Density-matrix bounds for the H₆⁻ pyramid as it expands, (7e, 6o)

The 6 protons form a pentagonal pyramid (apex last), whose edges all have the length r = 0.7, 1, 1.3, 1.6, 2, 2.5 and 3 Å. At each point H is the Coulomb Hamiltonian of 7 electrons in all 6 orbitals of STO-6G, taken as natural orbitals of the lowest ²A′. This finite model is defined by its integrals in double precision, and its lower bounds say nothing about the continuum.

Orbitals at 1 Å (Cs labels; main atomic weights):
1 (a′): σ; H1/H2/H3/H4/H5 1s 82%, H6 1s 18%
2 (a′): σ; H1/H2 1s 52%, H4 1s 40%
3 (a″): σ; H3/H5 1s 72%, H1/H2 1s 28%
4 (a′): on H6; H6 1s 82%, H1/H2/H3/H4/H5 1s 18%
5 (a′): σ*; H3/H5 1s 52%, H4 1s 40%
6 (a″): σ*; H1/H2 1s 72%, H3/H5 1s 28%

E(r) is H's lowest doublet eigenvalue, in millihartree (mEh) from −2.500 hartree. The correlation energy will mean its depth below Φ, the high-spin determinant of these orbitals with most weight in that state. How do the lower bounds hold up along this path, and what do they prove about its shape?

Energy bounds are rounded outwards (lower ones down, upper ones up). The gaps and percentages that follow come from the printed numbers.

⟨H⟩ is linear in the one- and two-electron density matrices (the moments), so its minimum under conditions that every state obeys is a lower bound, here certified in interval arithmetic. The minimizing moments are called the optimum. With annihilators a, occupations n = a†a and their total N, ⟨B†B⟩ ≥ 0 for any linear combination B of monomials aa (D), a†a† (Q) or a†a (G). For aaa (T1) or a†aa (T2), the three-electron terms cancel in ⟨B†B + BB†⟩ ≥ 0. With S_z = S = 1/2, the sum rules are ⟨X(N↑ − 4)⟩ = ⟨X(N↓ − 3)⟩ = ⟨XS₊⟩ = 0 for X = 1 or a†a.

Full CI gives the trial state Ψ (²A′), which is numerically exact, so the gaps below are the lower bounds' own slack.
r | natural occupations | weight of Φ | correlation energy | E ≤
0.7 Å | 2.00 1.99 1.99 1.00 0.01 0.01 | 0.99 | 38.6 | 798.368
1 Å | 1.99 1.97 1.97 1.00 0.04 0.04 | 0.96 | 61.5 | −61.928
1.3 Å | 1.97 1.93 1.93 0.99 0.10 0.10 | 0.90 | 98.0 | −234.413
1.6 Å | 1.91 1.84 1.84 0.97 0.22 0.22 | 0.78 | 155 | −228.30
2 Å | 1.80 1.67 1.67 0.95 0.46 0.46 | 0.55 | 269 | −165.89
2.5 Å | 1.72 1.46 1.46 0.93 0.72 0.72 | 0.32 | 435 | −100.21
3 Å | 1.80 1.30 1.29 0.97 0.86 0.78 | 0.22 | 560 | −61.43
At 2 Å, 2.5 Å and 3 Å, Φ is a poor reference. It may lie well above the Hartree–Fock determinant, which would make the relative gaps there look smaller.

Lower bounds, with each gap as a share of the correlation energy:
r | DQ | DQG | DQG+T1 | DQG+T1+T2
0.7 Å | 726.7 (186%) | 793.71 (12%) | 798.016 (0.91%) | 798.355 (0.034%)
1 Å | −157.2 (155%) | −71.43 (15%) | −63.076 (1.9%) | −62.003 (0.12%)
1.3 Å | −370.3 (139%) | −254.30 (20%) | −238.10 (3.8%) | −234.882 (0.48%)
1.6 Å | −442 (138%) | −266.7 (25%) | −237.94 (6.2%) | −230.61 (1.5%)
2 Å | −446 (104%) | −217.3 (19%) | −182.66 (6.2%) | −173.73 (2.9%)
2.5 Å | −376 (63%) | −142.1 (9.6%) | −116.36 (3.7%) | −109.88 (2.2%)
3 Å | −308 (44%) | −88.9 (4.9%) | −74.48 (2.3%) | −69.49 (1.4%)
mean seconds | 0.2 | 0.4 | 0.8 | 3.6

Next is the DQG optimum, uncertified. An eigenvalue is the least value of a condition's mean square over B with coefficients of norm 1 (– if above −10⁻⁵). At 1.6 Å, 2 Å, 2.5 Å and 3 Å another doublet is so close that the optimum may resemble a mixture of states.
r | DQG gap | largest difference from Ψ's occupations | T1 eigenvalue | T2 eigenvalue | gap closed by T1
0.7 Å | 4.658 | 0.0024 | −0.0031 | −0.0060 | 92%
1 Å | 9.502 | 0.0075 | −0.011 | −0.016 | 88%
1.3 Å | 19.887 | 0.044 | −0.037 | −0.049 | 81%
1.6 Å | 38.4 | 0.10 | −0.078 | −0.085 | 75%
2 Å | 51.41 | 0.068 | −0.12 | −0.12 | 67%
2.5 Å | 41.89 | 0.071 | −0.12 | −0.13 | 61%
3 Å | 27.47 | 0.21 | −0.11 | −0.14 | 52%

At 0.7 Å, Ψ has the leading weights |222100⟩ 0.986, |211111⟩ 0.0033, |220120⟩ 0.0017 (digits are occupations of that point's natural orbitals, in order). The DQG optimum violates T2, for example on orbitals 2, 3 [σ] and 4, 5, 6 [σ*]. Take B₁ = a†₂↑a₅↓a₄↓, B₂ = a†₆↑a₅↓a₃↓ and B₃ = a†₅↑a₅↓a₂↓ (braces are anticommutators).
rounded mean of | Ψ | DQG
{B₁†, B₁} = (1−n₂↑)n₄↓n₅↓ + n₂↑(1−n₄↓)(1−n₅↓) = n₂↑ − n₂↑n₄↓ − n₂↑n₅↓ + n₄↓n₅↓ | 0.9889 | 0.9899
{B₂†, B₂} = n₃↓n₅↓(1−n₆↑) + (1−n₃↓)(1−n₅↓)n₆↑ | 0.0046 | 0.0030
{B₃†, B₃} = n₂↓(1−n₅↑)n₅↓ + (1−n₂↓)n₅↑(1−n₅↓) | 0.0014 | 0.0006
{B₁†, B₂} = [n₅↓ + (1−n₅↓)]a†₄↓a†₆↑a₃↓a₂↑ = a†₄↓a†₆↑a₃↓a₂↑ | −0.0177 | −0.0316
{B₁†, B₃} = [n₅↓ + (1−n₅↓)]a†₄↓a†₅↑a₂↓a₂↑ = a†₄↓a†₅↑a₂↓a₂↑ | −0.0177 | −0.0316
{B₂†, B₃} = −[n₅↓ + (1−n₅↓)]a†₃↓a†₅↑a₆↑a₂↓ = −a†₃↓a†₅↑a₆↑a₂↓ | −0.0014 | −0.0012
For B = B₁ + 8B₂ + 13B₃, the last column gives ⟨B†B + BB†⟩ = 0.9899 + 64×0.0030 + 169×0.0006 − 16×0.0316 − 26×0.0316 − 208×0.0012 = −0.2935, against 0.4853 in Ψ. Alone, this 3×3 block, the better of two tried, gives E ≥ 793.95, closing 5.2% of the gap.

At 1 Å, Ψ has the leading weights |222100⟩ 0.960, |211111⟩ 0.0056, |220120⟩ 0.0043. The DQG optimum violates T1, for example on orbitals 1, 2 [σ], 4 [on H6] and 5 [σ*]. Take B₁ = a₅↓a₂↓a₁↓ and B₂ = a₄↓a₂↓a₁↓.
rounded mean of | Ψ | DQG
{B₁†, B₁} = n₁↓n₂↓n₅↓ + (1−n₁↓)(1−n₂↓)(1−n₅↓) = 1 − n₁↓ − n₂↓ − n₅↓ + n₁↓n₂↓ + n₁↓n₅↓ + n₂↓n₅↓ | 0.0068 | 0.0055
{B₂†, B₂} = n₁↓n₂↓n₄↓ + (1−n₁↓)(1−n₂↓)(1−n₄↓) | 0.0014 | −0.0004
{B₁†, B₂} = [n₁↓n₂↓ − (1−n₁↓)(1−n₂↓)]a†₅↓a₄↓ = −(1 − n₁↓ − n₂↓)a†₅↓a₄↓ | −0.0023 | −0.0038
The last column's −0.0004 for B₂ is already impossible, and the cross term makes it worse. For B = B₁ + 2B₂, ⟨B†B + BB†⟩ = 0.0055 − 4×0.0004 − 4×0.0038 = −0.0113, against 0.0032 in Ψ. Alone, this 2×2 block gives E ≥ −71.35, closing 0.8% of the gap.

That optimum also violates T2, for example on orbitals 2, 3 [σ], 4 [on H6] and 6 [σ*]. Take B₁ = a†₃↑a₆↑a₄↓ and B₂ = a†₃↑a₃↓a₂↑.
rounded mean of | Ψ | DQG
{B₁†, B₁} = (1−n₃↑)n₄↓n₆↑ + n₃↑(1−n₄↓)(1−n₆↑) = n₃↑ − n₃↑n₄↓ − n₃↑n₆↑ + n₄↓n₆↑ | 0.9740 | 0.9732
{B₂†, B₂} = n₂↑(1−n₃↑)n₃↓ + (1−n₂↑)n₃↑(1−n₃↓) | 0.0049 | 0.0002
{B₁†, B₂} = [(1−n₃↑) + n₃↑]a†₄↓a†₆↑a₃↓a₂↑ = a†₄↓a†₆↑a₃↓a₂↑ | 0.0255 | 0.0513
In the last column the cross term's size exceeds the Cauchy–Schwarz limit √(0.9732×0.0002) = 0.0140. For B = B₁ − 12B₂, ⟨B†B + BB†⟩ = 0.9732 + 144×0.0002 − 24×0.0513 = −0.2292, against 1.0676 in Ψ. Alone, this 2×2 block gives E ≥ −71.38, closing 0.5% of the gap.

At 2 Å, where the DQG gap is largest in mEh, Ψ has the leading weights |222100⟩ 0.554, |121111⟩ 0.055, |221011⟩ 0.038. The DQG optimum violates T1, for example on orbitals 1 [σ] and 4 [σ*]. For B = a₄↓a₄↑a₁↓, {B†, B} = n₁↓n₄↑n₄↓ + (1−n₁↓)(1−n₄↑)(1−n₄↓) = 1 − n₁↓ − n₄↑ − n₄↓ + n₁↓n₄↑ + n₁↓n₄↓ + n₄↑n₄↓ has the mean 0.048 in Ψ, but −0.019 in that optimum. Alone, this inequality gives E ≥ −216.8, closing 1.0% of the gap.

That optimum also violates T2, for example on orbitals 1, 3 [σ] and 4 [σ*]. Take B₁ = a†₃↓a₃↑a₁↑ and B₂ = a†₃↓a₄↑a₃↑.
rounded mean of | Ψ | DQG
{B₁†, B₁} = n₁↑n₃↑(1−n₃↓) + (1−n₁↑)(1−n₃↑)n₃↓ = n₃↓ + n₁↑n₃↑ − n₁↑n₃↓ − n₃↑n₃↓ | 0.075 | 0.058
{B₂†, B₂} = n₃↑(1−n₃↓)n₄↑ + (1−n₃↑)n₃↓(1−n₄↑) | 0.064 | 0.007
{B₁†, B₂} = −[n₃↑(1−n₃↓) − (1−n₃↑)n₃↓]a†₁↑a₄↑ = −(n₃↑ − n₃↓)a†₁↑a₄↑ | −0.035 | −0.040
In the last column the cross term's size exceeds the Cauchy–Schwarz limit √(0.058×0.007) = 0.020. For B = B₁ + 2B₂, ⟨B†B + BB†⟩ = 0.058 + 4×0.007 − 4×0.040 = −0.074, against 0.191 in Ψ. Alone, this 2×2 block gains next to nothing.

One point's lower bound and another's upper bound enclose E(3 Å) − E(1.3 Å), which the trial energies put at 172.983.
conditions | at least | at most | width over that
DQG | −88.9 − (−234.413) = 145.513 | −61.43 − (−254.30) = 192.87 | 27%
DQG+T1 | −74.48 − (−234.413) = 159.933 | −61.43 − (−238.10) = 176.67 | 9.7%
DQG+T1+T2 | −69.49 − (−234.413) = 164.923 | −61.43 − (−234.882) = 173.452 | 4.9%
DQG+T1+T2 proves that 1.3 Å is the lowest of these points in this orbital space, whereas DQG+T1 cannot rule out 1.6 Å.